Is the CCSD density matrix that of any state? 3-borylcyclopropene (C₃H₅B) with C1–C3 and C2–C3 at 1.8 Å, (8e, 8o)

The model geometry is Cs, with these bond lengths in Å: C1–C2 1.28; C1–C3, C2–C3 1.54; B–C3 1.53; C1–H1, C2–H2 1.06; C3–H3 1.09; B–H4 1.17; B–H5 1.17. Angles: C1–C3–B 121°, H3–C3–B 119°, H4–B–C3 120°, H5–B–C3 120°, H1–C1–C3 141°. Dihedrals: H1–C1–C3–B 75°, C1–C3–B–H4 about −151°, H5–B–C3–C1 about 29°, H3–C3–B–H4 0°. From there C1–C3 and C2–C3 are set to 1.8 Å, with the other exactly given coordinates fixed. H is the Coulomb Hamiltonian of 8 electrons in the 8 natural orbitals of a ¹A′ CASSCF/6-31G solution, with 10 inner orbitals (8 a′, 2 a″) kept full. This finite model is defined by its integrals in double precision, and its lower bounds say nothing about the continuum.

Orbitals (Cs labels; main atomic weights):
1 (a′): σ(C3–H3); H3 1s 42%, C3 2p 38%
2 (a′): σ(C2–C3, C1–C3); C1/C2 2p 57%, C3 2p 33%
3 (a″): mixed; C3 2p 59%, C1/C2 2p 26%
4 (a′): mixed; C1/C2 2p 99%
5 (a″): mixed; C1/C2 2p 100%
6 (a″): σ*(C2–C3, C1–C3); C1/C2 2p 53%, C3 2p 33%
7 (a′): σ*(C2–C3, C1–C3); C3 2p 41%, C1/C2 2p 28%, C3 2s 19%
8 (a′): σ*(C3–H3); H3 1s 53%, C3 2p 33%

The determinant Φ with occupations |22220000⟩ lies at −140.9735 hartree. E is H's lowest singlet eigenvalue, in millihartree (mEh) from there, and −E will be called the correlation energy. Which positivity conditions do the CCSD moments break, and does that take the CCSD energy below E?

Energy bounds are rounded outwards (lower ones down, upper ones up), and the Hartree–Fock, MP2, CCSD and CCSD(T) energies towards E. The bounds' gaps, and the percentages that follow, come from the printed numbers.

⟨H⟩ is linear in the one- and two-electron density matrices (the moments), so its minimum under conditions that every state obeys is a lower bound, here certified in interval arithmetic. The minimizing moments are called the optimum. With annihilators a, occupations n = a†a and their total N, ⟨B†B⟩ ≥ 0 for any linear combination B of monomials aa (D), a†a† (Q) or a†a (G). For aaa (T1) or a†aa (T2), the three-electron terms cancel in ⟨B†B + BB†⟩ ≥ 0. The moments are spin-invariant, and obey the sum rules ⟨X(N − 8)⟩ = ⟨XS_z⟩ = 0 for X = 1 or a†a.

Full CI (900 ¹A′ functions) gives a state Ψ with the leading weights |22220000⟩ 0.895, |22202000⟩ 0.031, |21120110⟩ 0.018, |22020200⟩ 0.014, |21211100⟩ 0.010, |20220020⟩ 0.0066. Ψ proves E ≤ −121.484 and is numerically exact, so a lower bound's gap to that is its own slack. MP2, CCSD (iterated from the CISD amplitudes) and CCSD(T) are floating-point values for the same H, on the restricted Hartree–Fock solution that Φ relaxes to. Its HOMO–LUMO gap is 0.62 hartree. In mEh from Φ, it lies at −0.599, MP2 at −88.093, CCSD at −120.007 and CCSD(T) at −120.711.

The CCSD moments are symmetrized matrix elements between its left (Λ) and right states. They obey the sum rules and give its energy, but since the two states differ, squares need not be positive. Like the optima, they are uncertified. In this selection, n with no arrow counts both spins, and S is an orbital's spin.
rounded mean of | Ψ | CCSD | DQG+T1+T2 | DQG
n₁ | 1.979 | 1.980 | 1.979 | 1.975
n₂ | 1.946 | 1.949 | 1.944 | 1.939
n₃ | 1.940 | 1.943 | 1.938 | 1.924
n₄ | 1.917 | 1.919 | 1.915 | 1.906
n₅ | 0.083 | 0.081 | 0.085 | 0.096
n₆ | 0.068 | 0.065 | 0.070 | 0.076
n₇ | 0.047 | 0.045 | 0.048 | 0.060
n₈ | 0.020 | 0.020 | 0.020 | 0.025
a†₅↑a†₅↓a₄↓a₄↑ | −0.179 | −0.178 | −0.179 | −0.185
a†₆↑a†₆↓a₃↓a₃↑ | −0.118 | −0.115 | −0.119 | −0.143
a†₇↑a†₇↓a₂↓a₂↑ | −0.084 | −0.081 | −0.085 | −0.118
S₂·S₃ | −0.011 | −0.011 | −0.012 | −0.005
S₂·S₇ | −0.009 | −0.008 | −0.009 | −0.006

An eigenvalue is the least value of a condition's mean square over B with coefficients of norm 1. For the CCSD moments:
condition | eigenvalue | its operator B
D | −0.00017 | 0.76 a₅↓a₅↑ − 0.48 a₇↓a₇↑ − 0.35 a₆↓a₆↑ + 0.14 a₄↓a₄↑ + 0.13 a₈↓a₇↑ + …
Q | −0.00018 | 0.71 a†₄↑a†₄↓ − 0.48 a†₃↑a†₃↓ − 0.47 a†₂↑a†₂↓ + 0.13 a†₅↑a†₅↓ + …
G | −0.00028 | 0.60 a†₄↑a₅↓ − 0.56 a†₃↑a₇↓ − 0.54 a†₂↑a₆↓ + …
T1 | above −10⁻⁵ | –
T2 | −0.00017 | 0.74 n₅↑a₄↑ + 0.39 a†₅↓a₅↑a₄↓ + 0.34 n₅↓a₄↑ − 0.22 a†₄↓a₅↓a₅↑ − 0.13 n₄↓a₄↑ + …

CCSD violates D, for example on orbitals 4, 5 [mixed] and 7 [σ*(C2–C3, C1–C3)]. Take B₁ = a₄↓a₄↑, B₂ = a₅↓a₅↑ and B₃ = a₇↓a₇↑.
rounded mean of | Ψ | CCSD
B₁†B₁ = n₄↑n₄↓ | 0.95071 | 0.95194
B₂†B₂ = n₅↑n₅↓ | 0.03402 | 0.03334
B₃†B₃ = n₇↑n₇↓ | 0.01005 | 0.00917
B₁†B₂ = a†₄↑a†₄↓a₅↓a₅↑ | −0.17859 | −0.17799
B₁†B₃ = a†₄↑a†₄↓a₇↓a₇↑ | −0.00730 | −0.00650
B₂†B₃ = a†₅↑a†₅↓a₇↓a₇↑ | 0.00238 | 0.00224
For B = 3B₁ + 16B₂ − 2B₃, the last column gives ⟨B†B⟩ = 9×0.95194 + 256×0.03334 + 4×0.00917 − 96×0.17799 + 12×0.00650 − 64×0.00224 = −0.01322, against 0.09635 in Ψ.

CCSD violates Q, for example on orbitals 3, 4, 5 [mixed]. Take B₁ = a†₅↑a†₅↓, B₂ = a†₄↑a†₄↓ and B₃ = a†₃↑a†₃↓.
rounded mean of | Ψ | CCSD
B₁†B₁ = (1−n₅↑)(1−n₅↓) = 1 − n₅↑ − n₅↓ + n₅↑n₅↓ | 0.95101 | 0.95221
B₂†B₂ = (1−n₄↑)(1−n₄↓) = 1 − n₄↑ − n₄↓ + n₄↑n₄↓ | 0.03401 | 0.03333
B₃†B₃ = (1−n₃↑)(1−n₃↓) = 1 − n₃↑ − n₃↓ + n₃↑n₃↓ | 0.01672 | 0.01546
B₁†B₂ = a₅↓a₅↑a†₄↑a†₄↓ = a†₄↑a†₄↓a₅↓a₅↑ | −0.17859 | −0.17799
B₁†B₃ = a₅↓a₅↑a†₃↑a†₃↓ = a†₃↑a†₃↓a₅↓a₅↑ | −0.00837 | −0.00719
B₂†B₃ = a₄↓a₄↑a†₃↑a†₃↓ = a†₃↑a†₃↓a₄↓a₄↑ | 0.00310 | 0.00282
For B = 2B₁ + 11B₂ − B₃, the last column gives ⟨B†B⟩ = 4×0.95221 + 121×0.03333 + 0.01546 − 44×0.17799 + 4×0.00719 − 22×0.00282 = −0.00761, against 0.04329 in Ψ.

The lower bounds L are:
conditions | L | gap over −E | seconds
DQ | −1063.175 | 775% | 0.2
DQG | −136.875 | 13% | 0.3
DQG+T1 | −126.777 | 4.4% | 0.8
DQG+T1+T2 | −122.491 | 0.83% | 6.1
Each comes with an identity ⟨H⟩ − L = a sum of squares, which holds for any moments that obey the sum rules. Split by condition, the certificates found give, in mEh:
certificate | moments | D | Q | G | T1 | T2 | rounding | ⟨H⟩ − L
DQ | Ψ | 501.724 | 439.966 | – | – | – | 0.001 | 941.691
DQ | CCSD | 503.224 | 439.944 | – | – | – | 0.000 | 943.168
DQG | Ψ | 0.988 | 1.583 | 12.819 | – | – | 0.001 | 15.391
DQG | CCSD | 0.980 | 1.517 | 14.370 | – | – | 0.001 | 16.868
DQG+T1 | Ψ | 0.092 | 0.191 | 2.879 | 2.131 | – | 0.000 | 5.293
DQG+T1 | CCSD | 0.082 | 0.074 | 4.337 | 2.277 | – | 0.000 | 6.770
DQG+T1+T2 | Ψ | 0.010 | 0.014 | 0.560 | 0.003 | 0.419 | 0.001 | 1.007
DQG+T1+T2 | CCSD | 0.011 | 0.010 | 1.352 | 0.004 | 1.106 | 0.001 | 2.484

CCSD is at least 1.477 mEh above E (about 1.2% of −E), although no state has its moments. CCSD(T) is at least 0.773 mEh above E (about 0.64% of −E). MP2 is at least 33.391 mEh above E (about 27% of −E).